A two-dimensional acceptor with heavy–light hole mixing

In effective atomic units H = ½p² + 0.1[(p_x² − p_y²)σ_x + 2p_xp_yσ_y] − 1/r, with Pauli matrices σ for the two hole subbands. Enclose E, the second level with F_z = L_z + σ_z = 3, in the 2D continuum.

Bounds are rounded outwards (lower ones down, upper ones up). Gaps and percentages come from the printed numbers.

The bands' inverse masses are 0.8 and 1.2. The kinetic energy is ½p·Gp for a 4×4 matrix G, whose symmetric choice has eigenvalues 0.6, 1 (×2) and 1.4. The momenta commute, so 0.2iε_abσ_z can be added to G_ab for free, which makes them 0.8 (×3) and 1.6.

The kinetic energy is at least 0.4p², and the sector's second Coulomb level has n = 7/2, so E ≥ −1/(2·0.8·3.5²) ≥ −0.05103.

To prove E ≥ ε, show that H − ε has at most one negative eigenvalue. For a share t of the kinetic energy, write H − ε = [t(p² + λ²)/2 − 1/r] + W. The bracket is diagonal in the Sturmians, which are Coulomb functions with the common exponent λ and ⟨1/r⟩ = 1. Its entries are tλn − 1, with n = radial nodes + |m| + ½, so only the first few are negative. W is a sum of squares ‖Xψ‖². Projecting each Xψ on a few Sturmians can only lower it, and leaves a finite matrix (Bazley–Fox).

Take t = 0.79, λ = 0.34 and ε = −0.04567, so that W = ½p·(G − 0.79)p + 0.000008. Drop the last term, which is positive. Let c₁ to c₈ be ψ's coefficients on (n, m, spin) = (5/2, 2, ↑), (7/2, 2, ↑), (9/2, 2, ↑), (9/2, 4, ↓), (11/2, 2, ↑), (11/2, 4, ↓), (13/2, 2, ↑), (13/2, 4, ↓). The bracket is nonnegative on all others, and on these it gives
  −0.3285c₁² − 0.0599c₂² + 0.2087c₃² + 0.2087c₄² + 0.4773c₅² + 0.4773c₆² + 0.7459c₇² + 0.7459c₈².
Projected on n ≤ 11/2, the term in p·(G − t)p adds
  0.08821(c₁ + 0.4157c₂ − 0.08197c₃ − 1.269c₄ − 0.1530c₅ − 0.5172c₆ − 0.07870c₇ − 0.2103c₈)²
  + 0.09954(c₂ + 0.4240c₃ + 0.07631c₄ − 0.3682c₅ − 1.244c₆ − 0.1893c₇ − 0.5059c₈)²
  + 0.09176(c₃ + (10√7/147)c₄ + 0.02311c₅ + 0.006352c₆ − 0.4466c₇ − 1.193c₈)²
  + 0.01459(c₄ + 0.2539c₆ − 0.03553c₈)²
  + 0.005040(c₅ + (10√3/63)c₆ + (√2/2)c₇ + (10√15/63)c₈)²
  + 0.01264(c₆ + (√5/5)c₈)²
  + 0.001700(c₇)²
  + 0.009876(c₈)².
The sum has the diagonal −0.240, 0.0549, 0.319, 0.369, 0.498, 0.669, 0.773, 0.920. Eliminating c₈ down to c₁ gives the pivots 0.920, 0.768, 0.662, 0.493, 0.365, 0.294, 0.016, −0.295. With only one negative pivot, E ≥ −0.04567.

Now every square is projected on n ≤ N + 1. The upper bound is Rayleigh–Ritz's on n ≤ N, with its own λ, and both are checked in interval arithmetic.
N | functions | λ | t | lower | upper | gap/binding | seconds, given λ
7/2 | 2 | 0.35 | 0.73 | −0.0451 | −0.0406 | 0.10 | 0.05
9/2 | 4 | 0.35 | 0.72 | −0.04444 | −0.0417 | 0.063 | 0.05
13/2 | 8 | 0.35 | 0.71 | −0.04383 | −0.043656 | 0.0040 | 0.09
17/2 | 12 | 0.5 | 0.34 | −0.043741 | −0.0437171 | 5.5e-4 | 0.05
23/2 | 18 | 0.6 | 0.24 | −0.0437238 | −0.04372213 | 3.8e-5 | 0.05
31/2 | 26 | 0.6 | 0.24 | −0.04372250 | −0.043722309 | 4.4e-6 | 0.06
43/2 | 38 | 0.8 | 0.13 | −0.0437223391 | −0.0437223295 | 2.2e-7 | 0.06
The binding energy obeys 0.0437223295 ≤ −E ≤ 0.0437223391, and relative gaps use its lower end. The earlier lower bounds fall short of the best upper one by 17% (heaviest mass) and 4.5% (the worked projection).

The best Ritz function's moments (uncertified) are ⟨1/r⟩ ≈ 0.0874, ⟨r⟩ ≈ 15.3, ⟨p²⟩ ≈ 0.0991 and ⟨σ_z⟩ ≈ 0.912. The weights of abs(m) = 2 and 4 are 0.9559 and 0.0441.

Other levels, bounded the same way:
sector | level | lower | upper | level − E ≥ | ≤
F_z = 1 | 1 | −2.06690 | −2.06674 | −2.02318 | −2.02301
F_z = 2 | 1 | −0.231572 | −0.231556 | −0.187850 | −0.187833
F_z = 3 | 1 | −0.084135 | −0.084133 | −0.040413 | −0.040410

Varying a factor on the mixing:
factor | binding at least | at most
0.3 | 0.041078 | 0.041080
0.6 | 0.041862 | 0.041864
0.9 | 0.043168 | 0.043171
1 | 0.043722 | 0.043723